Cluster expansion of a lattice gas on the hcp lattice: how to share the energy among clusters

The infinite hcp lattice consists of the integer points (x, y, z) with x − y ≡ 0 mod 3 for even z and x − y ≡ 1 mod 3 for odd z, with metric R² = x² + xy + y² + 2z². Each site has an occupation n = 0 or 1, and H = Σ V nᵢnⱼ + Σ W nᵢnⱼnₖ − Σ μ nᵢ, counting each pair once, with couplings labelled by symmetry class. W acts on every image of the equilateral triangle (0,0,0), (1,1,0), (−1,2,0) (1 per site).

class | R² | example | pairs per site
1 | 3 | (0,0,0) to (1,1,0), Δz = 0 | 3
1′ | 3 | (0,0,0) to (1,0,1), Δz = ±1 | 3

Bound the ground-state energy per site, E₀, for (V₁, V₁′, W, μ) = (6, 1, 1, 22), (4, −2, −1, 7) and (12, 5, −2, 10).

With spatial averages θ = ⟨n⟩, P = ⟨nᵢnⱼ⟩ and T = ⟨nᵢnⱼnₖ⟩, the energy per site is E = 3V₁P₁ + 3V₁′P₁′ + WT − μθ. If a cluster's energy ε averages to E over its symmetry images, then E₀ ≥ min ε. Equal shares divide each coefficient by the number of such terms in the cluster. Optimized shares, from a linear program, move weight between terms that are congruent under the lattice's symmetries. Consistent marginals also allow differences of congruent products that are not in H, which average to zero too. Every bound is checked exactly on all states. The clusters need not be nested, and a site's letter also stands for its value.

sites | cluster | terms in θ, P₁, P₁′, T | states up to symmetry
6 | a (0,0,0), b (1,1,0), c (−1,2,0), d (1,0,1), e (−1,1,1), f (0,2,1) | 6, 6, 6, 2 | 13
8 | a (1,0,−1), b (1,−2,0), c (2,−1,0), d (0,0,0), e (3,0,0), f (1,1,0), g (−1,2,0), k (1,0,1) | 8, 9, 6, 3 | 60
9 | a (0,0,0), b (1,1,0), c (−1,2,0), d (1,0,1), e (−1,1,1), f (0,2,1), g (0,0,2), k (1,1,2), l (−1,2,2) | 9, 9, 12, 3 | 74
10 | a (2,−1,0), b (0,0,0), c (3,0,0), d (1,1,0), e (−1,2,0), f (2,2,0), g (0,3,0), k (1,0,1), l (2,1,1), m (0,2,1) | 10, 15, 9, 3 | 208
13 | a (1,0,−1), b (2,1,−1), c (0,2,−1), d (2,−1,0), e (0,0,0), f (3,0,0), g (1,1,0), k (−1,2,0), l (2,2,0), m (0,3,0), o (1,0,1), p (2,1,1), r (0,2,1) | 13, 18, 18, 3 | 872

The 6-site cluster can be checked by hand. The table below lists its states up to symmetry, with their sums of the terms in θ, P₁, P₁′, T, and their energies.
For (6, 1, 1, 22), equal shares for (θ, P₁, P₁′, T) are (−11/3, 3, 1/2, 1/2), which gives ε₁ ≥ −23/3.
For (4, −2, −1, 7), equal shares are (−7/6, 2, −1, −1/2), which gives ε₂ ≥ −11/3.
For (12, 5, −2, 10), equal shares are (−5/3, 6, 5/2, −1), which gives ε₃ ≥ −10/3.

abcdef | sums of its terms | 6ε₁ | 6ε₂ | 6ε₃
000000 | 0, 0, 0, 0 | 0 | 0 | 0
000001 | 1, 0, 0, 0 | −22 | −7 | −10
000011 | 2, 1, 0, 0 | −26 | −2 | 16
000111 | 3, 3, 0, 1 | −9 | 12 | 72
001001 | 2, 0, 1, 0 | −41 | −20 | −5
001011 | 3, 1, 2, 0 | −42 | −21 | 36
001100 | 2, 0, 0, 0 | −44 | −14 | −20
001101 | 3, 1, 1, 0 | −45 | −15 | 21
001111 | 4, 3, 2, 1 | −25 | −7 | 92
011011 | 4, 2, 3, 0 | −43 | −22 | 77
011110 | 4, 2, 2, 0 | −46 | −16 | 62
011111 | 5, 4, 4, 1 | −23 | −14 | 148
111111 | 6, 6, 6, 2 | 0 | −12 | 234

For (6, 1, 1, 22), take particles only where x + y ≡ 0 mod 2 (4-site cell, B19 order). Its moments (θ, P₁, P₁′, T) are (1/2, 1/6, 1/6, 0), so E₀ ≤ −15/2. The table gives a lowest state of each cluster under equal shares, and its lower bounds. Gaps, in brackets, are relative to the ordering energy (a uniformly random configuration’s energy minus this one’s), −45/8 + 15/2 = 15/8. Consistent marginals gain nothing over optimized shares on these clusters. An entry “same” repeats the bound to its left.

sites | lowest state | equal | optimized
6 | 011110 | −23/3 (8.9%) | same
8 | 11001011 | −55/4 (333%) | −15/2
9 | 011010011 | −139/18 (12%) | −23/3 (8.9%)
10 | 0110001011 | −137/15 (87%) | −15/2
13 | 0110110001011 | −358/39 (90%) | −15/2

So E₀ = −15/2. On 8 sites equal shares pick 11001011, which, averaged over the cluster's symmetries, gives ⟨c⟩ = 0 but ⟨a⟩ = 1, although these are congruent.

For (4, −2, −1, 7), take particles only where x + y + z ≡ 0 mod 2 (4-site cell, space group Pmmn). Its moments are (1/2, 1/6, 1/3, 0), so E₀ ≤ −7/2. Gaps, in brackets, are relative to the ordering energy, −17/8 + 7/2 = 11/8. Consistent marginals gain nothing over optimized shares on these clusters.

sites | lowest state | equal | optimized
6 | 011011 | −11/3 (12%) | same
8 | 10110101 | −51/8 (209%) | −7/2
9 | 001011001 | −34/9 (20%) | −11/3 (12%)
10 | 0111001111 | −41/10 (44%) | −7/2
13 | 0110001110011 | −49/13 (20%) | −7/2

So E₀ = −7/2. On 8 sites equal shares pick 10110101, which gives ⟨cd⟩ = 1 but ⟨bc⟩ = 0.

For (12, 5, −2, 10), take particles only at (0,0,0), (0,2,1), with periods (0,0,2), (2,2,0), (−2,4,0) (8-site cell, D0₁₉ order). Its moments are (1/4, 0, 0, 0), so E₀ ≤ −5/2. Gaps, in brackets, are relative to the ordering energy, 15/2 + 5/2 = 10. Consistent marginals gain nothing over optimized shares on these clusters.

sites | lowest state | equal | optimized
6 | 001100 | −10/3 (8.3%) | same
8 | 11001011 | −25/4 (38%) | −5/2
9 | 001100001 | −10/3 (8.3%) | same
10 | 0000110100 | −3 (5.0%) | −5/2
13 | 0010100010001 | −40/13 (5.8%) | −5/2

So E₀ = −5/2.

The linear programs for the two largest clusters took 0.09 s on 10 sites and 0.3 s on 13 sites.